Zero-point energy of AsF₂ with the exact kinetic energy

In AsF₂, let ρ₁ and ρ₂ be the vectors from the central As to the two F atoms, in units of 1.744 Å, and θ the angle between them. Put uᵢ = 1/|ρᵢ|, zᵢ = 1 − uᵢ and d = cos θ + 0.118. With the commonest isotopes and the centre of mass removed, in cm⁻¹,

H = −0.2917(∇₁² + ∇₂²) − (0.272∇₁ + 0.272∇₂)² + V₁ + V₂ + 0.2917(u₁² + u₂²)(42400d² + 22800d³) + W,
Vᵢ = 316000zᵢ² − 400000zᵢ³ + 10000000zᵢ⁶,
W = 41000z₁z₂ + 1500(z₁u₁d + z₂u₂d).

The potential was fitted to B3LYP/def2-TZVPP gradients near equilibrium, except for the sixth powers, which were added to keep each Vᵢ above most of its quadratic term. The rounded numbers define H. Bound the lowest of its levels E₀ ≤ E₁ ≤ … with zero angular momentum and no exchange symmetry imposed. All claims are about this model, not about experiment.

Bounds, including any figure marked "at least", are rounded outwards (lower ones down, upper ones up), and the coefficients of inequalities in the safe direction. Gaps and percentages come from the printed bounds.

Three steps lead to a solvable operator below H. The term with the sum of gradients is the central As atom's kinetic energy, which is nonnegative and is dropped. By Sturm's theorem Vᵢ ≥ 251000zᵢ². And completing squares, 41000z₁z₂ ≥ −20500(z₁² + z₂²) and 1500zᵢuᵢd ≥ −1610zᵢ² − 1200·0.2917uᵢ²d².

At zero angular momentum ψ depends only on the lengths ρᵢ and on c = cos θ, and on ρ₁ρ₂ψ each −∇ᵢ² acts as −∂²/∂ρᵢ² + uᵢ²L², with L² = −∂_c(1 − c²)∂_c. What is left therefore separates, since both bonds see the same angular operator L² + 41200d² + 22800d³. Its lowest levels λ are at least 200.57, 601.3 and 999.62, as found in Legendre polynomials with the potential among high degrees replaced by its minimum.

Each bond is then a Kratzer problem k(−∂²/∂ρ² + λu²) + Dz², with levels D(1 − g/n²) for g = D/k and n = v + ½ + √(g + λ + ¼), v = 0, 1, …. For As–F, k = 0.2917 and D = 251000 − 20500 − 1610 = 228890, so g ≈ 784676 and the lowest has n − √g ≈ 0.613345 and an energy of at least 316.64. Adding the two bonds' energies at the same λ, for quanta (v₁, v₂, angular), gives E₀ ≥ 633.28 from (0, 0, 0), E₁ ≥ 866.42 from (0, 0, 1), E₂ ≥ 1097.94 from (0, 0, 2) and E₃ ≥ 1148.12 from (0, 1, 0) (200 ms).

That bound on E₀ is 176.7 under the best upper bound below, or 22% of E₀. In the best trial state below (uncertified), the central atom's kinetic energy accounts for 79.6 of it, the lowered stretching curves for 68.3 and the cross terms for 25.2; the other 3.6 is gained by relaxing the state.

Now take ρ₁^931.1 exp(−930ρ₁) ρ₂^931.1 exp(−930ρ₂) (1 − cos θ)^101(1 + cos θ)^79 times a polynomial in ρ₁, ρ₂ and cos θ. All integrals are rational multiples of its norm (4.0 s). The Ritz energy ε is an upper bound, and with E₁ ≥ 866.42 and the variance σ², Temple's lower bound is ε − σ²/(866.42 − ε), provided that the denominator is positive.

degree | functions | ε | σ² | Temple's bound | gap/E₀
0 | 1 | 812.7 | 2886 | 758.9 | 6.6%
2 | 10 | 810.3 | 396.4 | 803.1 | 0.89%
4 | 35 | 809.97 | 7.897 | 809.82 | 0.019%
6 | 84 | 809.9612 | 0.1083 | 809.9591 | 0.00026%
8 | 165 | 809.961073 | 0.002451 | 809.961028 | 5.6×10⁻⁶%
10 | 286 | 809.961072 | 9.218×10⁻⁵ | 809.961069 | 3.7×10⁻⁷%

So 809.961069 ≤ E₀ ≤ 809.961072 for AsF₂. The harmonic frequencies of this H are 696.38, 665.25 and 263.54, and half their sum, 812.585, is too high by at least 2.6. The best state has ⟨zᵢ⟩ = 0.00217 and ⟨d⟩ = −0.0023, uncertified.

Gaps and ratios use the printed bounds unless stated. Intermediate decimals and uncertified values are each rounded from full precision, but the half sum and the gain from relaxing use the printed ones. The final lower bound is the row of degree 10.